A nuclear rotor with a frozen quasiparticle at spin 17/2: bounds from sums of squares

A rigid core with rotational constants a_k = 2, 1, 6 carries a fixed angular momentum j = (0, 0, 11/2). Its energy is Σ a_k (S_k − j_k)², less the constant 181.5. On the 18 states of S = 17/2, with [S_x, S_y] = iS_z,
H = 2 S_x² + S_y² + 6 S_z² − 66 S_z.
Bound the lowest eigenvalue E.

Bounds are rounded outwards (lower ones down, upper ones up). Gaps and percentages come from the printed numbers, unless stated otherwise.

A coherent state along the unit vector n has ⟨S_x²⟩ = 68 n_x² + 4.25, so ⟨H⟩ = 136 n_x² + 68 n_y² + 408 n_z² − 561 n_z + 38.25. At n = (0, 0.57, √0.6751), E ≤ −125.158. At the unrounded minimum the curvatures of ⟨H⟩/S are 16.00 and 25.55, so harmonic fluctuations would lower its −125.1625 by (√25.55 − √16.00)²/4, to −125.4406 (uncertified). With m the projection on the unrounded best n, the states m = 15/2 and 13/2 lie 20.8 and 45.8 above m = 17/2, and |⟨17/2|H|13/2⟩| ≈ 3.48. Mixing m ≥ 13/2 gives E ≤ −125.4826, m ≥ 9/2 gives E ≤ −125.6363 and m ≥ 1/2 gives E ≤ −125.7076.

Berezin–Lieb. H is an integral over coherent-state projectors, which resolve the identity, of a function found by S_x → 9.5 n_x and S_x² → 9.5·10 n_x² − 4.75. So E is at least that function's minimum on the sphere. The function is 190 n_x² + 95 n_y² + 570 n_z² − 627 n_z − 42.75. Adding −95 (n² − 1) and completing squares, E ≥ −42.75 + 95 − 313.5²/475 ≥ −154.660.

Real squares. Adding −1 times the Casimir S_x² + S_y² + S_z² = 80.75 gives H − 80.75 = S_x² + 5 S_z² − 66 S_z. Completing each square, E ≥ 80.75 − 33²/5 ≥ −137.050. Equality would need the sharp values S_x = 0 and S_z = 6.6, against ΔS_x ΔS_y ≥ |⟨S_z⟩|/2 = 3.3.

Complex squares are positive too, and bring in the commutators:
A = 1.01 S_x + 0.1 iS_y, A†A = 1.0201 S_x² + 0.01 S_y² − 0.101 S_z,
B = 5.01 S_z − 32.95, B†B = 25.1001 S_z² − 330.159 S_z + 1085.7025.
With −0.99 times the Casimir,
H − 79.9425 = 1.01 S_x² + 0.01 S_y² + 5.01 S_z² − 66 S_z = A†A/1.01 + B†B/5.01 + r S_y² − 32.95²/5.01,
where r = 0.01 − 0.1²/1.01 ≈ 9.9×10⁻⁵ > 0. So E ≥ 79.9425 − 32.95²/5.01 ≥ −136.765.

Diagonalization gives E ≤ −126.043865, which is about 0.881 below the best coherent state's −125.1625. Gaps are shares of that 0.881. The ground state's unrounded moments give ⟨A†A/1.01⟩ ≈ 5.6, ⟨B†B/5.01⟩ ≈ 5.1 and ⟨r S_y²⟩ ≈ 0.0025. The harmonic estimate is too high by 68%. The best sums of squares of polynomials of degree d in the spin give these bounds, beside the (uncertified) moments of their dual solutions. Each row has its own certificate, which isn't printed, so d = 1 can beat the rounded squares above.
d | operators | E ≥ | gap | ⟨S_x²⟩ | ⟨S_y²⟩ | ⟨S_z²⟩ | ⟨S_z⟩ | time
1 | 4 | −136.756737 | 1216% | 0.29 | 37.15 | 43.31 | 6.58 | 20 ms
2 | 9 | −126.302503 | 29% | 6.70 | 25.91 | 48.14 | 6.89 | 60 ms
3 | 16 | −126.051947 | 0.92% | 5.98 | 25.18 | 49.59 | 6.98 | 0.2 s
4 | 25 | −126.043868 | 0.00034% | 5.97 | 25.13 | 49.65 | 6.98 | 0.5 s
exact | – | −126.043866 | – | 5.97 | 25.13 | 49.65 | 6.98 | –

For other spins, with the linear terms multiplied by S/8.5, the energy, that scale and each method's gap are below. The row S = 17/2 uses the figures above, and the others unrounded ones.
S | E ≤ | scale | Berezin–Lieb | real squares | d = 1 | d = 2
2 | −4.172 | 0.114 | 8032% | 1653% | 1504% | ≤0.01%
4 | −23.272 | 0.149 | 10421% | 3319% | 3162% | 0.076%
17/2 | −126.043 | 0.881 | 3248% | 1249% | 1216% | 29%
17 | −541.771 | 1.17 | 4600% | 2000% | 1972% | 41%
34 | −2247.389 | 2.58 | 4009% | 1840% | 1826% | 15%